Twelve spin-polarized electrons on Haldane's sphere at 2l = 26 with softened Coulomb repulsion in the n = 1 level

N = 12 spin-polarized electrons share the 27 orbitals of one Landau level on a sphere, a finite shell with l = 13. That is the value 2l = (5/2) N − 4 of Jain's ν = 2/5 state. With n_m the number of pairs of angular momentum 2l − m (m odd), and Haldane's pseudopotentials V_m as coefficients,
H = 0.3891 n₁ + 0.3128 n₃ + 0.2556 n₅ + 0.2222 n₇ + 0.2008 n₉ + 0.1861 n₁₁ + 0.1755 n₁₃ + 0.1677 n₁₅ + 0.1619 n₁₇ + 0.1576 n₁₉ + 0.1545 n₂₁ + 0.1525 n₂₃ + 0.1514 n₂₅.
These are the rounded values for 1/√(r² + 1) (in units of e²/εℓ) in the n = 1 Landau level, with r the chord in magnetic lengths ℓ and radius √12. There is no neutralizing background. Bound the ground-state energy E.

Bounds are rounded outwards (lower ones down, upper ones up), and the certificate's constant down. Gaps come from the printed numbers, and the shares of the excess are rounded to sum to 100%.

The 13 numbers n_m ≥ 0 sum to 66. Spread evenly over the pair states they give 15.843, the mean energy of all 1.7×10⁷ states. The occupations 110000000111111110000000011 of the L_z orbitals give E ≤ 15.262. An unrestricted determinant (0.2 s) gives E ≤ 15.220. The best vector in 332,578 occupation states (84 s) gives E ≤ 15.118. Gaps to the best upper bound are given as shares of the 0.725 gained below that mean.

Minimizing ⟨H⟩ over mean n_m, under conditions that every state obeys, bounds E from below. The rank-k density multipole has the square G_k = 12 + 2 Σ R_k(m) n_m ≥ 0, where the 6j symbol in R_k(m) = 27(−1)^m{13 13 26−m; 13 13 k} makes it a polynomial in x = (26 − m)(27 − m)/364 − 1: R₁ = x, R₂ = (1092 x² + 3 x − 364)/725.
With G₁ alone, the minimum 13.728 has n₇ = 822/37 and n₉ ≈ 43.78, where R₁ ≈ 0.044, −0.159 and G₁ = 0. Dually, with rounded multipliers, every V_m ≥ 0.2175 + 0.1053 R₁, and Σ R_k n_m ≥ −6, so E ≥ 66·0.2175 − 6·0.1053 ≥ 13.723.
With G₁ and G₂ alone, the minimum 14.656 has n₅ ≈ 33.17, n₇ ≈ 17.06 and n₂₅ ≈ 15.77, where R₂ ≈ −0.392, −0.499, 0.984 and G₁ = G₂ = 0. Dually, again with rounded multipliers, every V_m ≥ 0.2374 + 0.1282 R₁ + 0.0421 R₂, so E ≥ 66·0.2374 − 6·0.1703 ≥ 14.646.
With G₁, …, G₃ alone, the minimum 14.994 has n₁ ≈ 4.50, n₅ ≈ 34.01, n₁₅ ≈ 17.39 and n₁₇ ≈ 10.11, where R₃ ≈ 0.049, −0.364, 0.314, 0.068 and G₁ = G₂ = G₃ = 0.
With G₁, …, G₄ alone, the minimum 14.999 has n₁ ≈ 5.14, n₅ ≈ 29.04, n₇ ≈ 5.90, n₁₅ ≈ 12.11 and n₁₇ ≈ 13.81, where R₄ ≈ −0.256, 0.111, 0.370, −0.430, −0.354 and G₁ = G₂ = G₃ = G₄ = 0.
Each row gives the bound, and the multipole that its minimum violates most, both from unrounded n_m.
conditions | E ≥ | gap | worst multipole | time
G_k, k ≤ 1 | 13.728 | 192% | G₂ = −51 | <1 ms
G_k, k ≤ 2 | 14.656 | 64% | G₃ = −45 | <1 ms
G_k, k ≤ 3 | 14.994 | 17% | G₇ = −18 | 2 ms
G_k, k ≤ 4 | 14.999 | 16% | G₇ = −15 | 2 ms
G_k, k ≤ 5 | 14.999 | 16% | G₇ = −15 | 2 ms
G_k, k ≤ 6 | 14.999 | 16% | G₇ = −15 | 2 ms
G_k, k ≤ 8 | 15.009 | 15% | G₁₄ = −14 | 3 ms
G_k, k ≤ 10 | 15.012 | 15% | G₁₄ = −12 | 6 ms
G_k, k ≤ 12 | 15.012 | 15% | G₁₄ = −12 | 8 ms
G_k, k ≤ 16 | 15.017 | 14% | all ≥ 0 | 10 ms
Onsager's choice, subtracting the potential's own multipole expansion, gives 14.944 (gap 24%).

A rounded certificate for the full linear program subtracts
0.073 G₁ + 0.0315 G₂ + 0.0081 G₃ + 0.0014 G₆ + 0.0014 G₇ + 0.0005 G₈ + 0.0004 G₁₃ + 0.0011 G₁₄ + 0.0012 G₁₅ + 0.0006 G₁₆
from H, leaving the constant −1.43040 and pair energies ≥ 0.24911. So E ≥ 66·0.24911 − 1.43040 ≥ 15.010. The best trial state's excess of 0.108 over that sits, by unrounded values, in G₃ (25%), G₂ (19%), G₆ (13%), G₇ (12%), G₁₅ (6%) and G₁₄ (6%), with the other 19% in smaller terms. The unrounded certificate, which isn't printed, proves the stronger 15.017.

For cubic O, O†O + OO† has no three-body part, so it constrains the n_m too. Its positivity for O = a†a†a† (T1: 35 blocks up to 5×5, 80 ms) gives 15.042 (gap 10%). Adding O = a†a†a (T2: 39 blocks up to 13×13, 0.2 s) gives 15.086 (gap 4.4%). In all, 15.086 ≤ E ≤ 15.118, with the lower bound from the run with T2, whose own certificate isn't printed.

The mean n_m for m ≤ 19 at each optimum, and the structure factor from all the unrounded n_m (uncertified):
m | x | spread evenly | linear program | + T1, T2 | best trial
1 | 0.79 | 9.59 | 6.12 | 5.33 | 5.01
3 | 0.52 | 8.84 | 0.17 | 6.40 | 8.74
5 | 0.27 | 8.09 | 24.10 | 13.87 | 10.58
7 | 0.04 | 7.33 | 5.62 | 8.79 | 9.05
9 | −0.16 | 6.58 | 6.48 | 6.17 | 6.85
11 | −0.34 | 5.83 | 2.33 | 4.96 | 5.51
13 | −0.50 | 5.08 | 0.81 | 4.33 | 4.68
15 | −0.64 | 4.32 | 6.86 | 4.32 | 4.21
17 | −0.75 | 3.57 | 5.46 | 4.19 | 3.81
19 | −0.85 | 2.82 | 6.76 | 3.46 | 3.20
G_k/12 for k = 1, …, 12, linear program: 0, 0, 0, 0.97, 2.66, 0, 0, 0, 0.52, 1.85, 1.86, 1.16.
+ T1, T2: 0.00, 0.03, 0.18, 1.07, 1.41, 0.69, 0.51, 0.55, 0.80, 1.00, 0.93, 0.73.
Best trial: 0.003, 0.05, 0.27, 0.98, 1.11, 0.81, 0.79, 0.76, 0.77, 0.73, 0.67, 0.61.

Adding ⟨H⟩ ≤ 15.118 and extremizing each quantity proves that every ground state has 2.35 ≤ ⟨n₁⟩ ≤ 7.75, 2.70 ≤ ⟨n₃⟩ ≤ 14.76, 3.28 ≤ ⟨G₅⟩ ≤ 25.37 and G₁ ≤ 0.440. As L(L + 1) = 182 G₁, its angular momentum is L ≤ 8, out of a possible 90.